The best shape of cluster for the mass-imbalanced Hubbard model on the stacked Lieb lattice at n = 1

Spin-½ electrons move on an infinite three-dimensional lattice with sites A, B and C in each cell. Each cell's bonds, with the far end's cell offset in brackets, are of three types:
  α: A–B, A–C, B–A(1,0,0), C–A(0,1,0), with t↑ = 1, t↓ = 0.6
  β (between layers): A–A(0,0,1), with t↑ = 0.5, t↓ = 0.3
  γ (between layers): B–B(0,0,1), C–C(0,0,1), with t↑ = 0.5, t↓ = 0.3
Coordination numbers are 6 for A, and 4 for B and C.

  H = Σ_bonds [−t↑ T↑_ij − t↓ T↓_ij] + Σ_sites (U/2) q_i²,

with T↑_ij = c†_i↑ c_j↑ + h.c., T↓_ij = c†_i↓ c_j↓ + h.c. and q_i = n_i − 1. Here U = 4. There is n = 1 electron per site, with any magnetization, and e is the ground-state energy per site.

Which of these clusters of seven sites gives the highest lower bound on e? Sites are named by position, so B100 is site B of cell (1,0,0).
  (a) A000 A001 A002 A003 A004 B004 B005
  (b) A000 B000 A001 A002 B002 B003 A102
  (c) A010 B010 A011 C100 C101 A110 C110
  (d) B011 B012 C101 A110 A111 B111 C111
  (e) B000 A001 B001 A002 B002 B003 A101
  (f) A000 B000 C000 A001 B001 B002 A102
  (g) A000 B000 C000 A001 B001 A100 A101
  (h) A000 B000 C000 A001 B001 C001 A010
  (i) B010 B011 C100 C101 A110 B110 A111

Bounds are rounded outwards (lower ones down, upper ones up). Gaps come from the printed numbers.

Averaging a ground state over the lattice's symmetries keeps its energy and gives equivalent terms equal means. The equivalent sites are B ~ C. So if a cluster operator h has the same total coefficient, for each type of term, as one cell of H − μ Σ q_i, then 3e = ⟨h⟩, which is at least the lowest level λ of h over all sectors of particle number and Sᶻ. Each bound has its own best μ, and a cluster's means refer to a mixture of the lowest states of h with the right density. A cell has four α bonds, one β bond and two γ bonds, so with the sites numbered as listed, equal weights are:
cluster | bonds | shape | weight of a bond (α, β, γ) | of a site (A, B)
(a) | α 56, β 12 23 34 45, γ 67 | path | 4, 1/4, 2 | 1/5, 1
(b) | α 12 45 57, β 13 34, γ 56 | tree | 4/3, 1/2, 2 | 1/4, 2/3
(c) | α 12 26 46 67, β 13, γ 45 | tree | 1, 1, 2 | 1/3, 1/2
(d) | α 15 35 56 57, β 45, γ 12 | tree | 1, 1, 2 | 1/2, 2/5
(e) | α 23 37 45, β 24, γ 13 35 56 | 4-ring, three dangling sites | 4/3, 1, 2/3 | 1/3, 1/2
(f) | α 12 13 45 67, β 14, γ 25 56 | 4-ring, three dangling sites | 1, 1, 1 | 1/3, 1/2
(g) | α 12 13 26 45 57, β 14 67, γ 25 | two 4-rings, one dangling site | 4/5, 1/2, 2 | 1/4, 2/3
(h) | α 12 13 37 45 46, β 14, γ 25 36 | two 4-rings, one dangling site | 4/5, 1, 1 | 1/3, 1/2
(i) | α 15 27 35 47 56, β 57, γ 12 34 | two 4-rings, one dangling site | 4/5, 1, 1 | 1/2, 2/5

Upper bounds come from trial states. Uncorrelated sites, filled at random so as to minimize just the on-site terms, have energy 0. A Hartree–Fock state in a doubled cell (local spins up to 0.42, hardly any net spin, densities that differ by up to 0.11 on equivalent sites) gives e ≤ −0.4593. Separate rods holding 5/7 of the bonds, in matrix-product states of bond dimension 50, give e ≤ −0.3988. A gap is the distance from a lower bound to −0.4593, relative to the energy 0.4593 gained over the uncorrelated sites.

Each bound is at its best μ. N lists the particle numbers in one optimal mixture, with uncertified probabilities.
cluster | equal weights | optimized weights | gap | N | seconds
(a) | −1.8495 | −1.4695 | 220% | 5 (0.086), 6 (0.149), 7 (0.478), 8 (0.247), 9 (0.037), others (0.003) | 11
(b) | −1.2990 | −0.9969 | 117% | 7 (0.990), 8 (0.005), others (0.005) | 4
(c) | −1.1916 | −1.0790 | 135% | 7 | 3
(d) | −1.0430 | −0.8551 | 86% | 6 (0.133), 7 (0.734), 8 (0.133) | 2
(e) | −1.2483 | −0.9209 | 101% | 6 (0.11), 7 (0.78), 8 (0.11) | 9
(f) | −1.1739 | −1.0016 | 118% | 6 (0.07), 7 (0.86), 8 (0.07) | 4
(g) | −0.9430 | −0.8590 | 87% | 7 | 4
(h) | −0.9522 | −0.8700 | 89% | 7 | 4
(i) | −0.9074 | −0.8502 | 85% | 6 (0.01), 7 (0.98), 8 (0.01) | 2

Cluster (i) is best either way. Reweighting helps (a) most, by 0.3800.

The weights of (a), at μ = 0, round to
  h = −2.4 T↓_56 − 0.02 T↓_34 − 0.28 T↓_45 − 0.6 T↓_67 − 4 T↑_56 − 0.03 T↑_34 − 0.47 T↑_45 − T↑_67 + 0.06 q_4² + 1.94 q_5² + 3.92 q_6² + 0.08 q_7².
With 0, 1, 2, … electrons the lowest levels are about 6.00, −1.15, −4.17, −4.33, −4.408, −4.409, −4.409, −4.409, −4.409, −4.409, −4.408, −4.33, −4.17, −1.15, 6.00. The proved minimum gives e ≥ −4.4087/3 ≥ −1.4696. A separate certificate, not shown, has less rounded coefficients, and its own minimum over all particle numbers gives −1.4695.

The weights of (d), at μ = 0, round to
  h = −1.03 T↓_15 − 1.37(T↓_35 + T↓_56 + T↓_57)/3 − 0.3 T↓_45 − 0.6 T↓_12 − 1.67 T↑_15 − 2.33(T↑_35 + T↑_56 + T↑_57)/3 − 0.5 T↑_45 − T↑_12 − 0.01 q_4² + 2.01 q_5² + 3.13 q_1² + 0.53 q_2² + 0.34(q_3² + q_6² + q_7²)/3.
The levels are about 6.00, 1.35, −1.04, −1.92, −2.40, −2.48, −2.564, −2.565, −2.564, −2.48, −2.40, −1.92, −1.04, 1.35, 6.00. The proved minimum gives e ≥ −2.5655/3 ≥ −0.8552. A separate certificate with less rounded coefficients gives −0.8551.

For (i), at μ = 0, h is the sum over rows of the coefficient times the average of the operators.
operators | equal share | mean at equal shares (uncertified) | optimized coefficient, rounded
T↑_ij on α bonds, total −4:
  T↑_15, T↑_35 | 2/5 | 0.50 | −2.62
  T↑_27, T↑_47 | 2/5 | 0.60 | −0.5
  T↑_56 | 1/5 | 0.54 | −0.88
T↓_ij on α bonds, total −2.4:
  T↓_15, T↓_35 | 2/5 | 0.50 | −1.6
  T↓_27, T↓_47 | 2/5 | 0.59 | −0.28
  T↓_56 | 1/5 | 0.52 | −0.52
q_i² on A, total 2:
  q_5² | 1/2 | 0.32 | 2.09
  q_7² | 1/2 | 0.28 | −0.09
q_i² on B and C, total 4:
  q_1², q_3² | 2/5 | 0.23 | 2.64
  q_2², q_4² | 2/5 | 0.25 | 1.15
  q_6² | 1/5 | 0.16 | 0.21
The terms that leave no choice add −0.5 T↑_57 − 0.3 T↓_57 − (T↑_12 + T↑_34)/2 − 0.6(T↓_12 + T↓_34)/2.
The levels are about 6.00, 2.19, 0.21, −1.04, −1.73, −2.30, −2.545, −2.551, −2.545, −2.30, −1.73, −1.04, 0.21, 2.19, 6.00. The proved minimum gives e ≥ −2.5506/3 = −0.8502. Equal weights let ⟨T↑_27⟩ exceed ⟨T↑_15⟩ by 0.10, and the optimum brings both to about 0.51.

The gap 0.3909 of (i) splits among the terms of H by the difference of their uncertified means:
term | coefficient per site | mean in the bound | in the best trial state | part of the gap
T↑_ij on α bonds | −4/3 | 0.5085 | 0.3493 | 0.212
T↓_ij on α bonds | −0.8 | 0.5009 | 0.2910 | 0.168
T↑_ij on β bonds | −1/6 | 0.1170 | 0.1072 | 0.002
T↓_ij on β bonds | −0.1 | 0.1215 | 0.1138 | 0.001
T↑_ij on γ bonds | −1/3 | 0.4555 | 0.1762 | 0.093
T↓_ij on γ bonds | −0.2 | 0.4423 | 0.1370 | 0.061
q_i² on A | 2/3 | 0.3054 | 0.2369 | −0.046
q_i² on B and C | 4/3 | 0.2228 | 0.1475 | −0.100

Two shapes can share H, each adding its own λ. Pairing (i) with (d) gives −0.8013, with (e) −0.8080, with (g) −0.8251, with (h) −0.8380, with (b) −0.8482 and with (f) −0.8496, and pairing it with (a) or (c) gains nothing at this precision.

Result: −0.8013 ≤ e ≤ −0.4593, a gap of 74%. The lower bound comes from pairing (i) with (d), by a separate certificate that is not shown.

With U set to zero, the optimized bounds become (a) −2.2747, (b) −1.7611, (c) −1.8577, (d) −1.5666, (e) −1.6711, (f) −1.7333, (g) −1.6221, (h) −1.6221 and (i) −1.5905, so now (d) is best.